BHe⁶⁺ at a bond length of 0.6, 4fδ state: a lower bound for an excited state, by cutting at its nodes

An electron moves around two fixed nuclei on the z axis: A, of charge 5, at z = −0.3, and B, of charge 2, at z = 0.3. The boron nucleus is A, not B. The electron's distances are a from A and b from B. In atomic units, without the constant Coulomb energy between A and B,
  H = −∇²/2 + V, with V = −5/a − 2/b.
Use the prolate spheroidal coordinates λ = 5(a + b)/3 and μ = 5(a − b)/3, and let p = λ² − μ², so that λ ≥ 1, −1 ≤ μ ≤ 1 and V = 10μ/p − 70λ/(3p). The eigenfunctions with angular momentum 2 about the axis can be taken to be (x + iy)² times a function of λ times a function of μ. E is the energy of the one with no nodes in λ and one node in μ, named here by its united-atom limit. Numerically, E ≈ −1.53063 (computed). The task is to prove E ≥ −1.532 without a basis set.

With the factor (x + iy)² taken out, 0.18p(H + 1.532) acts as the sum of
  L = −(λ² − 1)∂²/∂λ² − 6λ∂/∂λ + 0.27576λ² − 4.2λ and
  M = −(1 − μ²)∂²/∂μ² + 6μ∂/∂μ + 1.8μ − 0.27576μ².
Let F be L's eigenvalue with no nodes, and G be M's with one node. If −1.532 is replaced by a higher energy, F + G falls, because p > 0, and it vanishes at E. So the claim is that F + G ≥ 0. Numerically F ≈ −5.8958 and G ≈ 5.9085, so the two lower bounds can afford to lose 0.0127 between them.

To bound an eigenvalue with n nodes, cut the range at any n points. Vanishing there is n conditions, so by the min–max principle the eigenvalue is at least the lowest of the pieces' own lowest eigenvalues, for functions that vanish at the cuts. Nothing is lost if the cuts are at the true nodes. By Barta's inequality, a piece's lowest eigenvalue is at least the infimum of w = Lφ/φ, or Mφ/φ, for any smooth φ that is positive inside it. Take φ to be exp(−S) times a factor that vanishes at the cuts, with separate coefficients in S on each piece. Each round works on one variable, and first tries moving its cuts, if any are free to move. If there are none, or that wins back too little of the loss, it adds a term instead. The terms to try are drawn at random from a short list, with some constants sized from the computed mean of λ. They are judged by the total over the pieces, since moving the cuts can share out a gain. Optimized values are only computed. The losses come from the printed numbers, as does the final percentage, which is rounded up.

λ needs no cut.
On λ ≥ 1, with φ = exp(−αλ),
  w = −α²(λ² − 1) + (6α − 4.2)λ + 0.27576λ².
The best choice is α ≈ 0.397, for which inf w ≈ −6.84.

First cut μ at the node of the united atom's spherical harmonic, μ = 0.
On −1 ≤ μ ≤ 0, with φ = −μ exp(−αμ),
  w = 2α(1 − μ²)/μ + 6 − α²(1 − μ²) + (1.8 − 6α)μ − 0.27576μ².
The best choice is α ≈ 0.000, for which inf w ≈ 3.92.
On 0 ≤ μ ≤ 1, with φ = μ exp(−αμ),
  w = 2α(1 − μ²)/μ + 6 − α²(1 − μ²) + (1.8 − 6α)μ − 0.27576μ².
The best choice is α ≈ 0.094, for which inf w ≈ 6.82.

Round 1. The bounds lose 0.94 on F and 2.0 on G, so work on G. The lowest piece is −1 ≤ μ ≤ 0. A piece's level rises as it shrinks, so adjust the cut numerically, towards equal bounds. Rounded, the new cut is at μ = −0.075, and inf w on the pieces is 5.768 and 5.748.

Round 2. The bounds lose 0.94 on F and 0.16 on G, so work on F. The best S is about 0.397λ, for which w is −1.54, −5.22, −6.63, 14.08 and 148.91 at λ = 1, 4, 9, 21 and 44. Try another term in S:
  term | inf w
  1/(1 + λ) | −6.254
  ln(10 + λ) | −6.429
  ln(1 + λ) | −5.994
  λ² | not tried, as it would send w to −∞ for large λ
Keep ln(1 + λ), so that S = αλ + β ln(1 + λ).

Round 3. The bounds lose 0.098 on F and 0.16 on G, so work on G. An attempt to move the cut gains little. The piece whose bound is furthest below its own computed level is −0.075 ≤ μ ≤ 1, where the best S is about 0.2263μ, for which w is 5.98, 5.97, 5.92, 5.87 and 5.79 at μ = 0, 0.2, 0.5, 0.7 and 0.9. Try another term in S:
  term | inf w on each piece
  μ³ | 5.8921, 5.8931
  ln(2 + μ) | 5.8972, 5.9068
  μ⁴ | 5.8817, 5.8798
  μ² | 5.9033, 5.9118
  μ⁶ | 5.8651, 5.8587
Keep μ², which has the highest total, so that S = αμ + βμ².

Round 4. The bounds lose 0.098 on F and 0.0052 on G, so work on F. The best S is about 0.52512λ − 1.105 ln(1 + λ), for which w is −4.089, −5.813, −5.943, −4.979 and −2.567 at λ = 1, 4, 9, 21 and 44. Try another term in S:
  term | inf w
  λ² | not tried, as it would send w to −∞ for large λ
  1/(1 + λ) | −5.8988
  λ³ | not tried, as it would send w to −∞ for large λ
Keep 1/(1 + λ), so that S = αλ + β ln(1 + λ) + γ/(1 + λ).

The bounds are now about −5.8988 and 5.9033, whose sum is safely positive. So it is enough to prove F ≥ −5.901 and G ≥ 5.901. On each piece, try subsets of the terms, and keep the fewest that leave room for rounding. Round their coefficients one at a time, optimizing the rest again. With these rounded coefficients, each piece's inequality is one for a polynomial on an interval, and is proved by Bernstein subdivision:
  λ ≥ 1: φ = exp(−S) with S = 0.5237λ − 0.965 ln(1 + λ) + 1.1/(1 + λ) gives w ≥ −5.901
  −1 ≤ μ ≤ −0.075: φ = (−0.075 − μ) exp(−S) with S = 0.224μ − 0.013μ² gives w ≥ 5.901
  −0.075 ≤ μ ≤ 1: φ = (0.075 + μ) exp(−S) with S = 0.225μ − 0.013μ² gives w ≥ 5.901
Hence F + G ≥ 0, and E ≥ −1.532, which is within 0.090% of the computed E.